BC₃²²⁺ as a rectangle: a lower bound from the local energy of a combination of Slater functions

An electron moves around these fixed nuclei, with positions (x, y, z) in bohr:
  1: charge 5 at (0.548, 0.391, 0)
  2: charge 6 at (0.548, −0.309, 0)
  3: charge 6 at (−0.432, 0.391, 0)
  4: charge 6 at (−0.432, −0.309, 0)
E is the ground-state energy. In atomic units, without the constant repulsion between the nuclei, H = −∇²/2 + V, where V is the sum over the nuclei of −(charge)/(distance from the nucleus). Write Δ for ∇².
A variational calculation with many Gaussians gives E ≈ −38.63 (computed). The task is to prove a lower bound without a basis set.

Terms that are alike share a coefficient, and are written as sums:
  Σ is over all the nuclei
  Σ_D is over nucleus 4
  Σ_K is over the pair (1, 2), 0.70 apart
  Σ_L is over the pair (3, 4), 0.70 apart
  Σ_M is over the pair (1, 3), 0.98 apart
  Σ_N is over the pair (2, 4), 0.98 apart
  Σ_O is over the pair (1, 4), 1.2 apart
  Σ_P is over the pair (2, 3), 1.2 apart
Inside a sum, a is the electron's distance from the first nucleus and b from the second. So |∇a| = 1 and Δa = 2/a, and c = ∇a·∇b is the cosine of the angle between the directions to the two nuclei. Also r² = x² + y² + z².

For a positive function P, which may have cusps but no kink across a surface, the local energy of φ = P is
  W = Hφ/φ = V − ΔP/(2P).
For any state ψ, integration by parts gives ⟨ψ|H − W|ψ⟩ = ∫|∇ψ − ψ∇φ/φ|²/2 ≥ 0, so E ≥ inf W (Barta's inequality). If P is a linear combination of fixed functions, W ≥ a given bound is one linear constraint on the coefficients for each point, so the best bound comes from linear programs, and needs no integrals. Only a few constraints are active. Adding a multiple of f to P changes W at the rate ((V − W)f − Δf/2)/P. The sum of these rates, weighted by the active constraints' Lagrange multipliers, is the rate at which the best bound starts to change, so it gives the coefficient's sign. The exception is an f that outgrows P far away, as a negative coefficient would then make P negative. Limits are for ε → 0⁺. Where W diverges, the constraint is that its leading coefficient is not negative, and the rates are those of that coefficient. The rates use the printed coefficients. Multipliers and optimized values are only computed. The multipliers add up to 1, apart from those where W diverges, and negligible ones are left out. “Proved” means that P > 0 and W ≥ the bound were verified for all configurations by interval arithmetic on boxes, with 1/r as a coordinate far away, and with each pole bounded through its coefficient. Proved bounds are rounded down, and the gaps and their percentages come from the bounds and E as printed.

Far away, W tends to −k²/2 if P falls off as exp(−kr), so the bound can only approach E if k ≤ √(−2E) ≈ 8.79. Start with equal orbitals on all the nuclei, P = Σ(exp(−7.6a)). At a nucleus, W has a pole with coefficient 7.6/P minus the charge. For one nucleus of each kind:
  nucleus 1: P ≈ 1.006, coefficient 2.555
  nucleus 2: P ≈ 1.006, coefficient 1.555
  nucleus 3: P ≈ 1.006, coefficient 1.555
  nucleus 4: P ≈ 1.006, coefficient 1.555
No pole is negative, and E ≥ −54.5 is proved, which leaves a gap of 16 to the computed E. W is lowest at (0.04, 0.03, 0), 0.58 from nucleus 4, which is constraint (1).

Each new term comes from a scan of simple ones, with exponents and constants sized from the variational calculation. Every candidate in turn is added, with all the coefficients roughly optimized, and is set aside if that fails or makes them very large. One of the rest is picked by how close its bound comes to the computed E, with a penalty for a long formula. The other candidates shown are sampled afterwards, favouring those that gain, but leaving out any that beat it or nearly tie. Pairs of the candidates shown are tried too, though some may be skipped. A pair is kept only if it looks clearly better than those tried that include the term picked and have no tiny coefficient. The search also tries dropping a term that it added earlier. These tries are reported only when they are adopted.

Round 1. About 200 candidates are tried for a term βf, including these:
  f = Σ_K(a exp(−7.6b)), Δf = Σ_K((2/a − 15.2a/b + 57.76a − 15.2c) exp(−7.6b)). It outgrows P far away, so β ≥ 0.
  f = Σ_P((a + b) exp(−3.8a − 3.8b)), Δf = Σ_P((2/a − 7.6(a + b)/a + 2/b − 7.6(a + b)/b − 15.2(1 + c) + 28.88(1 + c)(a + b)) exp(−3.8a − 3.8b)). It outgrows P far away, so β ≥ 0.
  f = Σ_M(exp(−7.6b)/(0.2 + a)), Δf = Σ_M((−15.2/(b(0.2 + a)) + 57.76/(0.2 + a) − 2/(a(0.2 + a)²) + 15.2c/(0.2 + a)² + 2/(0.2 + a)³) exp(−7.6b)).
  f = Σ_K((b − a) exp(−7.6b)), Δf = Σ_K((−2/a + 2/b − 15.2(b − a)/b + 15.2(c − 1) + 57.76(b − a)) exp(−7.6b)).
  f = Σ_N(ab exp(−3.8a − 3.8b)), Δf = Σ_N((2a/b + 2b/a − 7.6a(2 + c) − 7.6b(2 + c) + 2c + 28.88ab(1 + c)) exp(−3.8a − 3.8b)). It outgrows P far away, so β ≥ 0.
  f = y exp(−7.6√(0.05 + r²))/(0.05 + r²), Δf = (−38y/((0.05 + r²)√(0.05 + r²)) − 10y/(0.05 + r²)² + 57.76r²y/(0.05 + r²)² + 38r²y/((0.05 + r²)²√(0.05 + r²)) + 8r²y/(0.05 + r²)³) exp(−7.6√(0.05 + r²)).
  f = Σ_P(ab exp(−3.8a − 3.8b)), Δf = Σ_P((2a/b + 2b/a − 7.6a(2 + c) − 7.6b(2 + c) + 2c + 28.88ab(1 + c)) exp(−3.8a − 3.8b)). It outgrows P far away, so β ≥ 0.
With all the coefficients optimized again:
  f | rate at (1) | best β | bound
  Σ_K(a exp(−7.6b)) | 0.22 | no gain (meaning under about 1% of what is left to gain)
  Σ_P((a + b) exp(−3.8a − 3.8b)) | 7.8 | 22 | −47.4
  Σ_M(exp(−7.6b)/(0.2 + a)) | 1.1 | 0.75 | −54.2
  Σ_K((b − a) exp(−7.6b)) | 1.1 | 0.74 | −53.8
  Σ_N(ab exp(−3.8a − 3.8b)) | 2.1 | 41 | −48.5
  y exp(−7.6√(0.05 + r²))/(0.05 + r²) | 450 | no gain
  Σ_P(ab exp(−3.8a − 3.8b)) | 2.3 | 48 | −47.0
Keep Σ_P(ab exp(−3.8a − 3.8b)), so that P = Σ(exp(−7.6a)) + β Σ_P(ab exp(−3.8a − 3.8b)).
With β = 50, E ≥ −47.1 is proved, which leaves a gap of 8.5.
At the optimum, the active constraints are:
  (1) (−0.44, −0.03, 0), 0.28 from nucleus 4: multiplier 0.52
  (2) (−0.35, 0.23, 0), 0.18 from nucleus 3: multiplier 0.48

Round 2. About 200 candidates are tried for a term γf, including these:
  f = Σ_N(ab exp(−5a − 5b)), Δf = Σ_N((2a/b + 2b/a − 10a(2 + c) − 10b(2 + c) + 2c + 50ab(1 + c)) exp(−5a − 5b)).
  f = Σ_O((b − a) exp(−7.6b)), Δf = Σ_O((−2/a + 2/b − 15.2(b − a)/b + 15.2(c − 1) + 57.76(b − a)) exp(−7.6b)).
  f = Σ_O(exp(−1.52a − 6.08b)), Δf = Σ_O((−3.04/a − 12.16/b + 2.3104(17 + 8c)) exp(−1.52a − 6.08b)).
  f = Σ_D(exp(−10a)), Δf = Σ_D((100 − 20/a) exp(−10a)).
  f = x² exp(−10√(0.2 + r²)), Δf = (2 + 100r²x²/(0.2 + r²) + 10r²x²/((0.2 + r²)√(0.2 + r²)) − 70x²/√(0.2 + r²)) exp(−10√(0.2 + r²)).
  f = Σ_N(exp(−7.6a)/(0.2 + b)), Δf = Σ_N((−15.2/(a(0.2 + b)) + 57.76/(0.2 + b) − 2/(b(0.2 + b)²) + 15.2c/(0.2 + b)² + 2/(0.2 + b)³) exp(−7.6a)).
With all the coefficients optimized again:
  f | rates at (1), (2) | weighted sum | best γ | bound
  Σ_N(ab exp(−5a − 5b)) | 0.0097, −0.0081 | 0.0012 | no gain
  Σ_O((b − a) exp(−7.6b)) | 4.1, 0.79 | 2.5 | 0.44 | −46.2
  Σ_O(exp(−1.52a − 6.08b)) | 1.1, −0.31 | 0.42 | no gain
  Σ_D(exp(−10a)) | −3.3, −0.48 | −1.9 | −0.32 | −46.6
  x² exp(−10√(0.2 + r²)) | 0.033, 0.010 | 0.022 | 110 | −45.0
  Σ_N(exp(−7.6a)/(0.2 + b)) | −0.077, −0.043 | −0.061 | no gain
Keep x² exp(−10√(0.2 + r²)), so that P = Σ(exp(−7.6a)) + β Σ_P(ab exp(−3.8a − 3.8b)) + γx² exp(−10√(0.2 + r²)).
With γ = 110 and β = 30, E ≥ −45.1 is proved, which leaves a gap of 6.5.
At the optimum, the active constraints are:
  (1) (−0.39, 0.21, 0), 0.19 from nucleus 3: multiplier 0.89
  (2) (−0.02, −0.1, 0), 0.46 from nucleus 4: multiplier 0.11

Round 3. About 200 candidates are tried for a term δf, including these:
  f = Σ_K((a + b)² exp(−3.8a − 3.8b)), Δf = Σ_K((4(a + b)/a − 7.6(a + b)²/a + 4(a + b)/b − 7.6(a + b)²/b + 4(1 + c) − 30.4(1 + c)(a + b) + 28.88(1 + c)(a + b)²) exp(−3.8a − 3.8b)).
  f = Σ_P(exp(−6.08a − 1.52b)), Δf = Σ_P((−12.16/a − 3.04/b + 2.3104(17 + 8c)) exp(−6.08a − 1.52b)).
  f = Σ_D(a² exp(−7.6a)), Δf = Σ_D((6 − 45.6a + 57.76a²) exp(−7.6a)).
  f = Σ_P(exp(−5a − 5b)), Δf = Σ_P((−10/a − 10/b + 50 + 50c) exp(−5a − 5b)).
With all the coefficients optimized again:
  f | rates at (1), (2) | weighted sum | best δ | bound
  Σ_K((a + b)² exp(−3.8a − 3.8b)) | −0.092, 0.44 | −0.033 | no gain
  Σ_P(exp(−6.08a − 1.52b)) | −0.030, 0.41 | 0.018 | 9.6 | −44.9
  Σ_D(a² exp(−7.6a)) | −0.086, 0.51 | −0.020 | no gain
  Σ_P(exp(−5a − 5b)) | 0.074, 0.24 | 0.092 | 21 | −44.2
Keep Σ_P(exp(−5a − 5b)), so that P = Σ(exp(−7.6a)) + β Σ_P(ab exp(−3.8a − 3.8b)) + γx² exp(−10√(0.2 + r²)) + δ Σ_P(exp(−5a − 5b)).
With δ = 20, γ = 200 and β = 40, E ≥ −44.4 is proved, which leaves a gap of 5.8.

So far, P = Σ(exp(−7.6a)) + 40 Σ_P(ab exp(−3.8a − 3.8b)) + 200x² exp(−10√(0.2 + r²)) + 20 Σ_P(exp(−5a − 5b))
gives E ≥ −44.4. The gap is 15% of the binding energy, −E.

The search went further, and tried other values of k. Those steps are left out, as each gained little or was not proved, but they did lead to a better bound. The best one proved is E ≥ −43.3, which leaves a gap of 4.7, and comes from
  P = Σ(exp(−7a)) + 24 Σ_P(ab exp(−3.5a − 3.5b)) + 180x² exp(−10√(0.2 + r²)) + 40 Σ_P(exp(−5a − 5b)) + 2 Σ_L(exp(−3.5a − 7b)).